Sums of squares for a spin-½ chain with YXY, XZ and ZZ terms

Each site n ∈ ℤ has a spin ½, with Pauli matrices Xₙ, Yₙ, Zₙ, and

H = Σₙ [YₙXₙ₊₁Yₙ₊₂ + 2 XₙZₙ₊₁ − 0.5 ZₙZₙ₊₁].

Bound the ground-state energy per site, e, by writing H as a constant plus squares.

Bounds are rounded outwards (lower ones down, upper ones up), but values after ≈ are rounded to the nearest. Gaps come from the printed numbers.

Term by term, e ≥ −3.5. Anticommuting terms do better, with a term shared among its translates where that helps: (Y₁X₂Y₃ + X₂Z₃ + X₃Z₄)² = 3, which leaves −0.5Z₁Z₂, so e ≥ −0.5 − √3 ≥ −2.233.

A square A†A has a nonnegative mean, and a Pauli string's lies in [−1, 1]. Write ≃ for equality once summed over translates.
A = 4Y₃ + 2Y₁X₂ + 2iX₂X₃ − iX₃Z₄ − 2iZ₃Z₄ has A†A = 29 + 16X₂Z₃ + 16X₃Z₄ − 8Z₃Z₄ − 4X₂Z₄ + 16Y₁X₂Y₃ ≃ 29 + 32X₁Z₂ − 8Z₁Z₂ − 4X₁Z₃ + 16Y₁X₂Y₃.
The summand of H is then ≃ 0.0625 A†A − 1.8125 + 0.25 X₁Z₃, so e ≥ −1.8125 − 0.25 = −2.0625.

A better choice:
B = 2X₂Y₃ + iX₁X₂X₃ − iX₂Z₃Z₄ + Z₂Z₃Y₄ has B†B = 7 + 4X₃Z₄ + 4X₁Z₃ + 4Y₂X₃Y₄ ≃ 7 + 4X₁Z₂ + 4X₁Z₃ + 4Y₁X₂Y₃.
C = 3Y₁ + 3iX₃ + 6X₂Y₃ − 2iX₂X₃Z₄ − 4iX₂Z₃Z₄ has C†C = 74 + 36X₂Z₃ + 48X₃Z₄ − 24Z₃Z₄ − 12X₂Z₄ + 36Y₁X₂Y₃ ≃ 74 + 84X₁Z₂ − 24Z₁Z₂ − 12X₁Z₃ + 36Y₁X₂Y₃.
The summand of H is then ≃ (1/16) B†B + (1/48) C†C − 95/48, so e ≥ −95/48 ≈ −1.9792.

A better choice:
D = 5 + 2X₁Z₂ − 2Z₁Z₂ − X₂X₃ + X₂Z₃ + X₁Z₃ + 2Y₂X₃Y₄ has D†D = 40 + 2X₁X₂ + 20X₁Z₂ − 20Z₁Z₂ − 10X₂X₃ + 10X₂Z₃ + 4Z₂Z₃ + 10X₁Z₃ + 20Y₂X₃Y₄ − 4Z₂Y₃Y₄ ≃ 40 − 8X₁X₂ + 30X₁Z₂ − 16Z₁Z₂ + 10X₁Z₃ + 20Y₁X₂Y₃ − 4Z₁Y₂Y₃.
E = 6 + 2iY₃ + iY₁X₂ − X₂X₃ + 3X₂Z₃ + 4X₃Z₄ + 3Y₁X₂Y₃ has E†E = 76 + 40X₂Z₃ + 48X₃Z₄ − 16Z₃Z₄ − 8X₂Z₄ + 40Y₁X₂Y₃ ≃ 76 + 88X₁Z₂ − 16Z₁Z₂ − 8X₁Z₃ + 40Y₁X₂Y₃.
F = 3Y₃ + Y₁X₂ + Z₁Y₂ − iX₃Z₄ − 2iZ₃Z₄ has F†F = 16 − 2X₁Z₂ + 12X₃Z₄ − 6Z₃Z₄ + 6Y₁X₂Y₃ + 6Z₁Y₂Y₃ ≃ 16 + 10X₁Z₂ − 6Z₁Z₂ + 6Y₁X₂Y₃ + 6Z₁Y₂Y₃.
G = 1 − 8iY₃ − 4iY₁X₂ + 4X₂X₃ − X₃Z₄ − 5Z₃Z₄ + Y₁X₂Y₃ has G†G = 124 + 8X₂X₃ + 64X₂Z₃ + 78X₃Z₄ − 26Z₃Z₄ − 8X₂Z₄ + 66Y₁X₂Y₃ ≃ 124 + 8X₁X₂ + 142X₁Z₂ − 26Z₁Z₂ − 8X₁Z₃ + 66Y₁X₂Y₃.
The summand of H is then ≃ 0.01 D†D + 0.0025 E†E + 0.0066 F†F + 0.01 G†G − 1.9356 − 0.006 X₁Z₂ − 0.0004 Z₁Z₂ + 0.0004 Y₁X₂Y₃ + 0.0004 Z₁Y₂Y₃, so e ≥ −1.9356 − 0.006 − 0.0004 − 0.0004 − 0.0004 = −1.9428.

Matrix-product states of bond dimension χ give e ≤ −1.519 (χ = 2), −1.636 (χ = 4), −1.657 (χ = 8), −1.661 (χ = 16) and −1.664 (χ = 32). From its unrounded means, the best has ⟨D†D⟩ = 8.8, ⟨E†E⟩ = 8.2, ⟨F†F⟩ = 3.86 and ⟨G†G⟩ = 13.5. With their weights these contribute 0.088 + 0.021 + 0.025 + 0.135 = 0.269 to its excess of about 0.279 over −1.9428, and the leftover strings the rest. The best product state found has −1.281, which puts the correlation energy at about 0.383. Gaps to −1.664 below are fractions of that.

A semidefinite program finds the best squares built from all strings, of limited length, in a window of sites, with leftover terms of H bounded by their size:

most factors | most sites spanned | window | strings | e ≥ | gap | time
1 | 1 | 4 | 13 | −3.062 | 365% | 0.01 s
1 | 1 | 12 | 37 | −3.062 | 365% | 0.02 s
2 | 2 | 4 | 40 | −1.864 | 52% | 0.02 s
2 | 2 | 10 | 112 | −1.850 | 49% | 0.3 s
2 | 3 | 6 | 100 | −1.812 | 39% | 0.2 s
3 | 3 | 4 | 112 | −1.829 | 43% | 0.2 s
3 | 3 | 6 | 208 | −1.747 | 22% | 2 s
2 | 3 | 10 | 184 | −1.800 | 36% | 2 s

So −1.747 ≤ e ≤ −1.664. The lower bound comes from the row (3, 3, 6), by a separate certificate that is not printed. The row (2, 3, 6) falls from −1.812 to −1.833 when the squares may not use YₙZₙ₊₂ anywhere, −1.830 without YₙXₙ₊₁, −1.828 without XₙZₙ₊₂, −1.825 without Yₙ, −1.823 without ZₙYₙ₊₁, −1.822 without ZₙZₙ₊₁, −1.821 without YₙYₙ₊₁ and −1.820 without XₙXₙ₊₁. Other strings, which it uses no more than these, were not tested.

uncertified mean | best row's optimum | trial state
YₙXₙ₊₁Yₙ₊₂ | −0.514 | −0.461
XₙZₙ₊₁ | −0.536 | −0.527
ZₙZₙ₊₁ | 0.322 | 0.301
XₙXₙ₊₁ | 0.089 | 0.083
XₙZₙ₊₂ | −0.251 | −0.226
ZₙYₙ₊₁Yₙ₊₂ | −0.435 | −0.384